Delsarte–Yudin bounds for 94 particles on the sphere S² with the Riesz repulsion 1/r²

N = 94 classical particles lie on the unit sphere in ℝ³, and r is the chord between two. The energy E sums 1/r² over all 4371 pairs, and E₀ is its minimum.

Bounds are rounded outwards (lower ones down, upper ones up). Gaps come from the printed bounds, and shares of the gap are rounded so that they add up.

With t = x·y = 1 − r²/2, a pair has f(t) = 1/(2 − 2t). The zonal polynomials of S² are P₁ = t, P₂ = (3t² − 1)/2, P₃ = (5t³ − 3t)/2, P₄ = (35t⁴ − 30t² + 3)/8, P₅ = (63t⁵ − 70t³ + 15t)/8, P₆ = (231t⁶ − 315t⁴ + 105t² − 5)/16, P₇ = (429t⁷ − 693t⁵ + 315t³ − 35t)/16, … By the addition theorem, each structure factor S_k = 1 + (1/47) Σ_pairs P_k(t) is a sum of squares. For h = Σ c_k P_k,
E = 4418 c₀ − 47 h(1) + Σ_pairs (f − h) + 47 Σ_(k≥1) c_k S_k,
so E₀ ≥ 4418 c₀ − 47 h(1) if h ≤ f and c₁, c₂, … ≥ 0.

Where should h touch f? The uniform moments are ⟨t^j⟩ = 0, 1/3, 0, 1/5, 0, 1/7, 0, 1/9, 0, … If S₁ to S_m vanished, a particle's 93 partners would have Σ t^j = 94⟨t^j⟩ − 1 = −1, 91/3, −1, 89/5, −1, 87/7, −1, 85/9, −1, … up to j = m. Rule m, the Gauss or Radau quadrature for these sums, puts w partners at each root t of a polynomial. As f's derivatives are nonnegative, its Hermite interpolant there is an h ≤ f. Each has c_k ≥ 0, and proves E₀ ≥ 47 Σ w f. The last column is the rule's own 1 + Σ w P_(m+1)(t), which no real configuration can make negative. The table skips some m, and its entries are calculated from the unrounded t and w.
m | polynomial | t (w) | f(t) | lower bound | S_(m+1)
1 | 93t + 1 | −0.011 (93) | 0.4947 | 2162 | −45
2 | (t + 1)(69t − 22) | −1 (23.24), 0.319 (69.76) | 0.2500, 0.7340 | 2679 | −50
3 | 135t² + 3t − 44 | −0.582 (46.47), 0.560 (46.53) | 0.3160, 1.136 | 3174 | −35
4 | (t + 1)(110t² − 41t − 22) | −1 (10.32), −0.298 (47.62), 0.671 (35.06) | 0.2500, 0.3852, 1.519 | 3486 | −37
7 | 1365t⁴ + 70t³ − 1140t² − 30t + 111 | −0.863 (16.13), −0.349 (30.24), 0.322 (30.26), 0.838 (16.36) | 0.2684, 0.3707, 0.7378, 3.091 | 4157 | −24
12 | degree 7 | −1 (1.88), −0.857 (11), −0.548 (17.52), −0.136 (20.57), 0.298 (19.58), 0.670 (14.81), 0.911 (7.63) | 0.2500, 0.2692, 0.3229, 0.4400, 0.7124, 1.515, 5.613 | 4577.0 | −17
16 | degree 9 | −1 (1.08), −0.917 (6.45), …, 0.493 (13.5), 0.748 (10.27), 0.923 (6.03) | 0.2500, 0.2608, …, 0.9860, 1.984, 6.474 | 4639.7 | −3.7
17 | degree 9 | −0.975 (3.01), −0.868 (6.99), …, 0.500 (13.17), 0.750 (10.13), 0.923 (6) | 0.2532, 0.2676, …, 0.9995, 1.998, 6.489 | 4640.44 | 8.8
At m = 18, the rule has a root outside (−1, 1). Rule 17 has S₁₉ = 17, S₂₀ = −8.7, S₂₁ = −3.7, S₂₂ = 2.0, S₂₃ = −1.9.

For an explicit h of degree 7, round the nodes to −0.9, −0.9, −0.3, −0.3, 0.3, 0.3, 0.8, 0.8 (doubled where h is tangent). Calculated unrounded and shown to 5 decimals, f's divided differences are
order 0: 0.26316, 0.26316, 0.38462, 0.38462, 0.71429, 0.71429, 2.5, 2.5
order 1: 0.1385, 0.20243, 0.29586, 0.54945, 1.02041, 3.57143, 12.5
order 2: 0.10654, 0.15571, 0.42265, 0.78493, 5.10204, 17.85714
order 3: 0.08196, 0.22245, 0.60379, 3.92465, 25.5102
order 4: 0.11708, 0.31779, 3.01896, 19.62323
order 5: 0.16726, 1.58893, 15.0948
order 6: 0.83628, 7.94463
order 7: 4.18138
h = 0.26316 + 0.1385(t + 0.9) + 0.10654(t + 0.9)² + 0.08196(t + 0.9)²(t + 0.3) + 0.11708(t + 0.9)²(t + 0.3)² + 0.16726(t + 0.9)²(t + 0.3)²(t − 0.3) + 0.83628(t + 0.9)²(t + 0.3)²(t − 0.3)² + 4.18138(t + 0.9)²(t + 0.3)²(t − 0.3)²(t − 0.8)
= 0.48244 + 0.48732t + 0.92593t² + 0.81077t³ − 2.46702t⁴ − 1.71437t⁵ + 5.01766t⁶ + 4.18138t⁷
= 1.01449 + 1.63285 P₁ + 1.59692 P₂ + 1.33629 P₃ + 1.00006 P₄ + 0.64002 P₅ + 0.34754 P₆ + 0.15595 P₇.
Here f − h = (t + 0.9)²(t + 0.3)²(t − 0.3)²(t − 0.8)² f⁽⁸⁾(ξ)/40320 ≥ 0, h(1) = 7.72412 and E₀ ≥ 4118.

Rule 17 violates S₂₀ ≥ 0. Linear programs go further, with h ≤ f proved in interval arithmetic.
degree | k > 17 held at S_k ≈ 0 | nearest shells t (w) with w ≥ 0.01, uncertified | lower bound | next S_k ≤ −0.002 (k ≤ 44) | seconds
20 | 20 | 0.501 (13.11), 0.75 (10.11), 0.923 (6) | 4640.51 | S₂₁ = −12 | 0.06
21 | 20, 21 | 0.504 (12.9), 0.751 (10.06), 0.923 (5.99) | 4640.67 | S₂₂ = −11 | 0.07
22 | 20, 21, 22 | 0.51 (12.37), 0.751 (9.97), 0.923 (5.98) | 4640.89 | S₂₃ = −10 | 0.07
23 | 20, 21, 22, 23 | 0.524 (10.72), 0.753 (9.82), 0.923 (5.97) | 4641.16 | S₂₄ = −9.0 | 0.06
44 | 19, 20, 21, 22, 23, 24, 25, 26, 27, 28, 29, 33, 34, 35, 39, 40, 41, 42, 43, 44 | 0.709 (5.38), 0.776 (5.51), 0.924 (5.86) | 4642.80 | – | 0.2

The best of 1000 numerical descents has, numerically, the point group D2, 24 kinds of site and the Delaunay coordinations 5 (×12), 6 (×82), with t from −1 to 0.934. Its verified energy gives 4642.80 ≤ E₀ ≤ 4650.26. Relative to the upper bound, the gap is 54% at degree 1, 42% at 2, 32% at 3, 25% at 4, 11% at 7, 1.6% at 12, 0.23% at 16, 0.21% at 17, 0.21% at 20, 0.21% at 21, 0.20% at 22, 0.20% at 23 and 0.16% at 44.

Of the remaining gap of 7.46, Σ (f − h) supplies 49.8% (all shares are uncertified, and from unrounded values). Here the trial's pairs are assigned to the relaxed optimum's nearest shell in t, for the first 7 of 19:
r | partners, relaxed | partners, trial | share of gap
0.391 | 5.86 | 5.87 | 44.9%
0.669 | 5.51 | 5.62 | 3.6%
0.763 | 5.38 | 5.57 | 0.4%
0.990 | 8.88 | 6.64 | 0.1%
1.055 | 2.63 | 4.51 | under 0.1%
1.123 | 3.12 | 4.21 | under 0.1%
1.275 | 9.69 | 6.98 | under 0.1%
The S_k supply 50.2%, with 25.3% from those that the next table leaves out. Forbidding P_k at degree 44 adds the last column to the relative gap. A 0 means zero within the solvers' tolerance.
k | c_k | relaxed S_k | trial S_k | share of gap | loss
1 | 2.40 | 0 | 0 | 0% | 71%
2 | 2.79 | 0 | 1.7×10⁻⁵ | under 0.1% | 49%
13 | 0.214 | 0 | 0.046 | 6.3% | 1.2%
15 | 0.0489 | 0 | 0.018 | 0.6% | 0.30%
16 | 0.0142 | 0 | 0.36 | 3.2% | 0.059%
17 | 0 | 0.91 | 3.7 | 0% | 0
18 | 0 | 14 | 8.6 | 0% | 0
19 | 0.00606 | 0 | 1.3 | 4.9% | 0.0027%
20 | 0.0145 | 0 | 0.24 | 2.2% | 0.026%
21 | 0.0206 | 0 | 0.60 | 7.7% | 0.025%

No slack term can exceed the gap, so a ground state has every r ≥ 0.2 (by interval bounds on the last f − h; the trial's least is 0.363) and S₁ ≤ 7.46/(47c₁) ≤ 0.067, or |Σx| ≤ 2.6.